The curvature of the energy in N for hard-core bosons on a strip of three triangles

The bonds ⟨ij⟩ are 1–2, 1–3, 2–3, 2–4, 3–4, 3–5, 4–5. N bosons, at most one to a site, have H = Σ [V nᵢnⱼ − t(bᵢ†bⱼ + bⱼ†bᵢ)]. With E(N) the lowest eigenvalue, is G = E(N + 1) + E(N − 1) − 2E(N) positive?
  (a) N = 2; t = 3 on 1–2, 2–4, 4–5 and 2 elsewhere; V = 1 on 1–2, 2–4, 4–5 and −2 elsewhere
  (b) N = 2; t = 1; V = 1

Bounds are rounded outwards (lower ones down, upper ones up). Percentages come from the rounded numbers as printed.

(a) Take N = 1. No off-diagonal element is positive, so by Perron–Frobenius some ground state is nonnegative and has every symmetry. Up to the site permutation (1 5)(2 4), the amplitudes (with their weights) are ψ₁ on 10000 (2), ψ₂ on 01000 (2), ψ₃ on 00100 (1). The weight w counts the configurations that share an amplitude. H is symmetric for the squared norm Σ wψ², and ⟨H⟩ = Σ wψ(Hψ)/Σ wψ². On the amplitudes, H acts as
  (Hψ)₁ = −3ψ₂ − 2ψ₃
  (Hψ)₂ = −3ψ₁ − 3ψ₂ − 2ψ₃
  (Hψ)₃ = −4ψ₁ − 4ψ₂
For any positive ψ, the lowest level is a weighted average of the entry-by-entry ratios Hψ/ψ, as the overlap of ψ with that nonnegative ground state shows. So the least ratio is a lower bound (Barta), while ⟨H⟩ is an upper bound. ψ = (21, 30, 29) gives Hψ = (−148, −211, −204), with ratios of about −7.05, −7.03, −7.03. The least gives E(1) ≥ −148/21 ≥ −7.0477, and ⟨H⟩ = (−6216 − 12660 − 5916)/(882 + 1800 + 841) ≤ −7.0371.

Take N = 2. The amplitudes (with their weights) are ψ₁ on 11000 (2), ψ₂ on 10100 (2), ψ₃ on 10010 (2), ψ₄ on 10001 (1), ψ₅ on 01100 (2), ψ₆ on 01010 (1). Now
  (Hψ)₁ = ψ₁ − 2ψ₂ − 3ψ₃ − 2ψ₅
  (Hψ)₂ = −2ψ₁ − 2ψ₂ − 2ψ₃ − 2ψ₄ − 3ψ₅
  (Hψ)₃ = −3ψ₁ − 2ψ₂ − 3ψ₄ − 2ψ₅ − 3ψ₆
  (Hψ)₄ = −4ψ₂ − 6ψ₃
  (Hψ)₅ = −2ψ₁ − 3ψ₂ − 2ψ₃ − 5ψ₅ − 2ψ₆
  (Hψ)₆ = −6ψ₃ − 4ψ₅ + ψ₆
ψ = (16, 25, 27, 23, 33, 24) gives Hψ = (−181, −281, −305, −262, −374, −270), with ratios of about −11.31, −11.24, −11.30, −11.39, −11.33, −11.25. The least gives E(2) ≥ −262/23 ≥ −11.3914, and ⟨H⟩ = (−5792 − 14050 − 16470 − 6026 − 24684 − 6480)/(512 + 1250 + 1458 + 529 + 2178 + 576) ≤ −11.3027.

Take N = 3. The amplitudes (with their weights) are ψ₁ on 11100 (2), ψ₂ on 11010 (2), ψ₃ on 11001 (2), ψ₄ on 10110 (2), ψ₅ on 10101 (1), ψ₆ on 01110 (1). Now
  (Hψ)₁ = −3ψ₁ − 2ψ₂ − 2ψ₃ − 3ψ₄
  (Hψ)₂ = −2ψ₁ + 2ψ₂ − 3ψ₃ − 2ψ₄ − 2ψ₆
  (Hψ)₃ = −2ψ₁ − 3ψ₂ − 2ψ₃ − 2ψ₄ − 2ψ₅
  (Hψ)₄ = −3ψ₁ − 2ψ₂ − 2ψ₃ − 4ψ₄ − 3ψ₅ − 3ψ₆
  (Hψ)₅ = −4ψ₃ − 6ψ₄ − 4ψ₅
  (Hψ)₆ = −4ψ₂ − 6ψ₄ − 3ψ₆
ψ = (18, 15, 20, 35, 33, 28) gives Hψ = (−229, −192, −257, −447, −422, −354), with ratios of about −12.72, −12.8, −12.85, −12.77, −12.79, −12.64. The least gives E(3) ≥ −12.85, and ⟨H⟩ = (−8244 − 5760 − 10280 − 31290 − 13926 − 9912)/(648 + 450 + 800 + 2450 + 1089 + 784) ≤ −12.7651.

Hence G ≥ −12.85 − 7.0477 − 2·(−11.3027) = 2.7077 and G ≤ −12.7651 − 7.0371 − 2·(−11.3914) = 2.9806, a range of 9.7% of the uncertified numerical value 2.803. So G > 0, and at any chemical potential μ strictly between −4.255 and −1.5473, E − μN is lower at N = 2 than at 1 or 3.

(b) Take N = 1. Up to the site permutation (1 5)(2 4), the amplitudes (with their weights) are ψ₁ on 10000 (2), ψ₂ on 01000 (2), ψ₃ on 00100 (1). Now
  (Hψ)₁ = −ψ₂ − ψ₃
  (Hψ)₂ = −ψ₁ − ψ₂ − ψ₃
  (Hψ)₃ = −2ψ₁ − 2ψ₂
ψ = (12, 16, 19) gives Hψ = (−35, −47, −56), with ratios of about −2.92, −2.94, −2.95. The least gives E(1) ≥ −56/19 ≥ −2.9474, and ⟨H⟩ = (−840 − 1504 − 1064)/(288 + 512 + 361) = −1136/387 ≤ −2.9354.

Take N = 2. The amplitudes (with their weights) are ψ₁ on 11000 (2), ψ₂ on 10100 (2), ψ₃ on 10010 (2), ψ₄ on 10001 (1), ψ₅ on 01100 (2), ψ₆ on 01010 (1). Now
  (Hψ)₁ = ψ₁ − ψ₂ − ψ₃ − ψ₅
  (Hψ)₂ = −ψ₁ + ψ₂ − ψ₃ − ψ₄ − ψ₅
  (Hψ)₃ = −ψ₁ − ψ₂ − ψ₄ − ψ₅ − ψ₆
  (Hψ)₄ = −2ψ₂ − 2ψ₃
  (Hψ)₅ = −ψ₁ − ψ₂ − ψ₃ − ψ₆
  (Hψ)₆ = −2ψ₃ − 2ψ₅ + ψ₆
ψ = (17, 22, 32, 29, 26, 25) gives Hψ = (−63, −82, −119, −108, −96, −91), with ratios of about −3.71, −3.73, −3.72, −3.72, −3.69, −3.64. The least gives E(2) ≥ −41/11 ≥ −3.7273, and ⟨H⟩ = (−2142 − 3608 − 7616 − 3132 − 4992 − 2275)/(578 + 968 + 2048 + 841 + 1352 + 625) = −3395/916 ≤ −3.7063.

Take N = 3. The amplitudes (with their weights) are ψ₁ on 11100 (2), ψ₂ on 11010 (2), ψ₃ on 11001 (2), ψ₄ on 10110 (2), ψ₅ on 10101 (1), ψ₆ on 01110 (1). Now
  (Hψ)₁ = 3ψ₁ − ψ₂ − ψ₃ − ψ₄
  (Hψ)₂ = −ψ₁ + 2ψ₂ − ψ₃ − ψ₄ − ψ₆
  (Hψ)₃ = −ψ₁ − ψ₂ − ψ₄ − ψ₅
  (Hψ)₄ = −ψ₁ − ψ₂ − ψ₃ + 2ψ₄ − ψ₅ − ψ₆
  (Hψ)₅ = −2ψ₃ − 2ψ₄ + 2ψ₅
  (Hψ)₆ = −2ψ₂ − 2ψ₄ + 3ψ₆
ψ = (13, 18, 30, 22, 23, 15) gives Hψ = (−31, −44, −76, −55, −58, −35), with ratios of about −2.38, −2.44, −2.53, −2.5, −2.52, −2.33. The least gives E(3) ≥ −38/15 ≥ −2.5334, and ⟨H⟩ = (−806 − 1584 − 4560 − 2420 − 1334 − 525)/(338 + 648 + 1800 + 968 + 529 + 225) ≤ −2.4909.

Hence G ≥ −2.5334 − 2.9474 − 2·(−3.7063) = 1.9318 and G ≤ −2.4909 − 2.9354 − 2·(−3.7273) = 2.0283, a range of 4.9% of the numerical value 1.986. So G > 0, and at any chemical potential μ strictly between −0.7589 and 1.1729, E − μN is lower at N = 2 than at 1 or 3.